Si–H stretches of disilathiane with 3 quanta

In disilathiane (SMILES [SiH3]S[SiH3]), take 3 Si–H bonds that share their Si atom, namely those of one SiH₃ group, and no other motion. With Δrᵢ a bond's extension and Morse parameters a = (1.46, 1.48, 1.48) Å⁻¹, let xᵢ = aᵢΔrᵢ ∈ ℝ, pᵢ = −i∂/∂xᵢ and yᵢ = 1 − exp(−xᵢ). Masses, angles and B3LYP/def2-SVP force constants, rounded, give in cm⁻¹

H = 36.9p₁² + 38(p₂² + p₃²) − 0.89(p₁p₂ + p₁p₃) − 0.84p₂p₃ + 34400y₁² + 32700(y₂² + y₃²) + 580(y₁y₂ + y₁y₃) + 680y₂y₃.

With eigenvalues E₀ ≤ E₁ ≤ … counted by multiplicity, enclose the cluster E₁₀ to E₁₉, in which the bonds share 3 quanta. All claims are about this model, not about experiment.

Bounds, including derived ones and the highest Ritz value, are rounded outwards (lower ones down, upper ones up), and the fraction paid for each cross term is rounded up. Percentages come from the printed numbers.

Uncoupled, the Morse levels are 2253.318(v + ½) − 36.9(v + ½)² for bond 1 and 2229.439(v + ½) − 38(v + ½)² for bonds 2, 3. In products of those states the cluster's diagonal energies are 9647.5 for |300⟩; 9770.4 for |210⟩, |201⟩; 9742.2 for |120⟩, |102⟩; 9819.0 for |111⟩; 9562.9 for |030⟩, |003⟩; 9716.4 for |021⟩, |012⟩. Moving one quantum gives elements such as ⟨300|H|210⟩ = −5.7, ⟨210|H|201⟩ = −0.7, ⟨210|H|120⟩ = −6.5, ⟨210|H|111⟩ = −4.7 and ⟨120|H|111⟩ = −1.0; for harmonic bonds 1 and 2 with a single quantum it would be −0.445·29.93 + 290/29.93 = −3.6, where 29.93 is the geometric mean of √(34400/36.9) and √(32700/38). The eigenvalues of this block are the usual local-mode estimate, and are not bounds.

To count levels, pay for each cross term out of its two squares (2|ab| ≤ a² + b²). That leaves 0.976 of the pᵢ² terms and (0.982, 0.98, 0.98) of the yᵢ² terms, so H is at least a sum of Morse oscillators with levels 2205.988(v + ½) − 36.0144(v + ½)² for bond 1 and 2180.387(v + ½) − 37.088(v + ½)² for bonds 2, 3. It gives E₁₀ ≥ 9351.9, which is 210 too low. But it has just 20 states with at most 3 quanta, and the lowest of the others, |004⟩, proves E₂₀ ≥ 11235.6.

That is 1415 above the highest Ritz value in those 20 products, 9820.62, so Temple's inequality, with that Ritz vector's variance, gives E₁₉ ≥ 9816.70. For the other levels it would divide by spacings inside the cluster. Lehmann's method needs only the outer gap: if (H − λ)(H − 11235.6) is negative on a j-dimensional space, then E_(20−j) > λ. The table gives the distance between Lehmann's and Ritz's bounds before rounding (but with their floating-point margins), for three levels and for the widest in the cluster, which is also given relative to the cluster's spread of 258.

quanta in the basis | functions | E₀ | E₁₀ | E₁₉ | widest | widest/spread | time
≤ 3 | 20 | 0.00089 | 2.8 | 3.9 | 4.8 | 1.9% | 50 ms
≤ 5 | 56 | 6.5×10⁻⁶ | 0.32 | 0.40 | 0.60 | 0.23% | 80 ms
≤ 7 | 120 | 2.6×10⁻⁷ | 0.0045 | 0.0043 | 0.0055 | 0.0021% | 200 ms
≤ 9 | 220 | 2.4×10⁻⁷ | 0.00011 | 6.9×10⁻⁵ | 0.00011 | 4.3×10⁻⁵% | 700 ms

The best enclosures are 3328.02825 ≤ E₀ ≤ 3328.02826 and the following. The last column is the Ritz state's weight on products with all quanta in one bond, uncertified.

level | enclosure | block's eigenvalue | which is | weight
E₁₀ | [9561.54058, 9561.54070] | 9562.68 | too high | 1.00
E₁₁ | [9561.54538, 9561.54550] | 9562.68 | too high | 1.00
E₁₂ | [9645.84016, 9645.84026] | 9646.96 | too high | 1.00
E₁₃ | [9712.84845, 9712.84855] | 9714.25 | too high | 0.0002
E₁₄ | [9716.37149, 9716.37159] | 9717.297 | too high | 0.0002
E₁₅ | [9740.08023, 9740.08032] | 9741.27 | too high | 0.001
E₁₆ | [9740.26525, 9740.26534] | 9741.42 | too high | 0.001
E₁₇ | [9769.73236, 9769.73246] | 9770.84 | too high | 0.004
E₁₈ | [9771.60531, 9771.60538] | 9772.499 | too high | 3×10⁻⁵
E₁₉ | [9819.26722, 9819.26730] | 9820.29 | too high | 4×10⁻⁵

The same calculation encloses the lower clusters. The lowest 3 levels of a cluster span [28.659, 28.660] with 1 quantum, [53.547, 53.548] with 2 and [84.299, 84.300] with 3. So for these Si–H bonds the span provably grows from 1 to 3 quanta.

Gaps and ratios use the printed bounds unless stated. Intermediate decimals and uncertified values are each rounded from full precision.